Temple and Schur bounds for Ni₃Gd₂ as a 5-site fragment of the honeycomb lattice

Sites 1, 5 are Gd³⁺ (s = 7/2); sites 2, 3, 4 are Ni²⁺ (s = 1). H = Σ J Sᵢ·Sⱼ over 4 bonds (model values, cm⁻¹):
J = 10 on 2–4
J = 4 on 3–4
J = −1 on 1–3, 3–5
Bound E(S), the lowest energy of total spin S, and find the ground state's spin.

Bounds are rounded outwards (lower ones down, upper ones up), and the squared elements w and the terms of Schur's sum are rounded up. Errors and differences come from the printed numbers.

With S(…) summing spins, H is H₀ = −S(1,5)·S₃ + 10 S₂·S₄ plus V = 4 S₃·S₄. If S(1,5), S(1,3,5) and S(2,4) have spins a, b and c, H₀ has Kambe's levels ε = 0.5 a(a+1) − 0.5 b(b+1) + 5 c(c+1) − 19. Also 4 S₃·S₄ ≥ −4×1×(1 + 1) = −8.

By Weyl, a sector's nth level is at least its nth ε − 8; ρ is this bound for n = 2. Its first Kambe state has ⟨H⟩ = η ≥ E, where each bond of V adds J × projection factors × the dot product of the groups it joins. V's squared elements w to other states follow from 6j symbols, and only nonzero ones are listed. Temple gives E ≥ η − Σw/(ρ − η) if η < ρ. The Schur complement gives E ≥ L if L < ρ and Σ w/(ε − 8 − L) ≤ η − L.

S = 8, 10 multiplets: (a, b, c) = (7, 8, 0) at ε = −27, (7, 8, 1) at −17, (6, 7, 1) at −16, (7, 7, 1) at −9, …
  η = −27 + 0 = −27, and ρ = −25.
  To (7, 8, 1) at −17: w = 4²×3/4 = 12
  To (7, 7, 1) at −9: w = 4²×7/12 < 9.3334
  Temple: E ≥ −27 − 21.3334/2 ≥ −37.67, worse than Weyl's −35.
  Schur: L = −30.08 works, as 12/5.08 + 9.3334/13.08 ≤ 2.3623 + 0.7136 = 3.0759 ≤ 3.08.

S = 7, 17 multiplets: (a, b, c) = (6, 7, 0) at ε = −26, (7, 7, 0) at −19, (7, 8, 1) at −17, (6, 7, 1) at −16, …
  η = −26 + 0 = −26, and ρ = −27.
  To (6, 7, 1) at −16: w = 4²×16/21 < 12.2
  To (6, 6, 1) at −9: w = 4²×4/7 < 9.143
  Temple fails, as η ≥ ρ.
  Schur: L = −29.14 works, as 12.2/5.14 + 9.143/12.14 ≤ 2.374 + 0.754 = 3.128 ≤ 3.14.

S = 6, 23 multiplets: (a, b, c) = (5, 6, 0) at ε = −25, (6, 6, 0) at −19, (6, 7, 1) at −16, (5, 6, 1) at −15, …
  η = −25 + 0 = −25, and ρ = −27.
  To (5, 6, 1) at −15: w = 4²×7/9 < 12.45
  To (5, 5, 1) at −9: w = 4²×5/9 < 8.889
  Temple fails, as η ≥ ρ.
  Schur: L = −28.2 works, as 12.45/5.2 + 8.889/11.2 ≤ 2.395 + 0.794 = 3.189 ≤ 3.2.

S = 5, 26 multiplets: (a, b, c) = (4, 5, 0) at ε = −24, (5, 5, 0) at −19, (5, 6, 1) at −15, (4, 5, 1) at −14, …
  η = −24 + 0 = −24, and ρ = −27.
  To (4, 5, 1) at −14: w = 4²×4/5 = 12.8
  To (4, 4, 1) at −9: w = 4²×8/15 < 8.534
  Temple fails, as η ≥ ρ.
  Schur: L = −27.27 works, as 12.8/5.27 + 8.534/10.27 ≤ 2.429 + 0.831 = 3.26 ≤ 3.27.

Diagonalization certifies −28.75315 ≤ E(8) ≤ −28.75314. Errors from that upper end, relative to η − E ≈ −27 + 28.75314 = 1.75314, with Schur and Ritz keeping the lowest Kambe states exactly:
  Weyl: ≥ −35 (356%)
  Temple: ≥ −37.67 (509%)
  1 state: ≥ −30.08 (76%), ≤ −27 (100%)
  2 to 3 states: ≥ −29.17 (24%), ≤ −28.10 (37%)
  5 states: ≥ −28.7554 (0.13%), ≤ −28.735 (1.0%)
  9 states: ≥ −28.75397 (0.047%), ≤ −28.7463 (0.39%)
Second-order perturbation theory, −27 − 12/10 − 9.3334/18 ≈ −28.719, is too high by 1.9% of η − E.

For other spins Weyl gives E(4) ≥ −31 from (3, 4, 0), E(3) ≥ −30 from (2, 3, 0), E(2) ≥ −29 from (1, 2, 0), E(1) ≥ −28 from (0, 1, 0), and no less for the rest. Schur improves that to E(4) ≥ −27.01, E(3) ≥ −27.01 and E(2) ≥ −27.01. That leaves S = 7 and 8 open. With every sector diagonalized, E(8) ≤ −28.75314 and any other spin has E ≥ −27.794, so 8 is lowest, by at least 0.95914 cm⁻¹.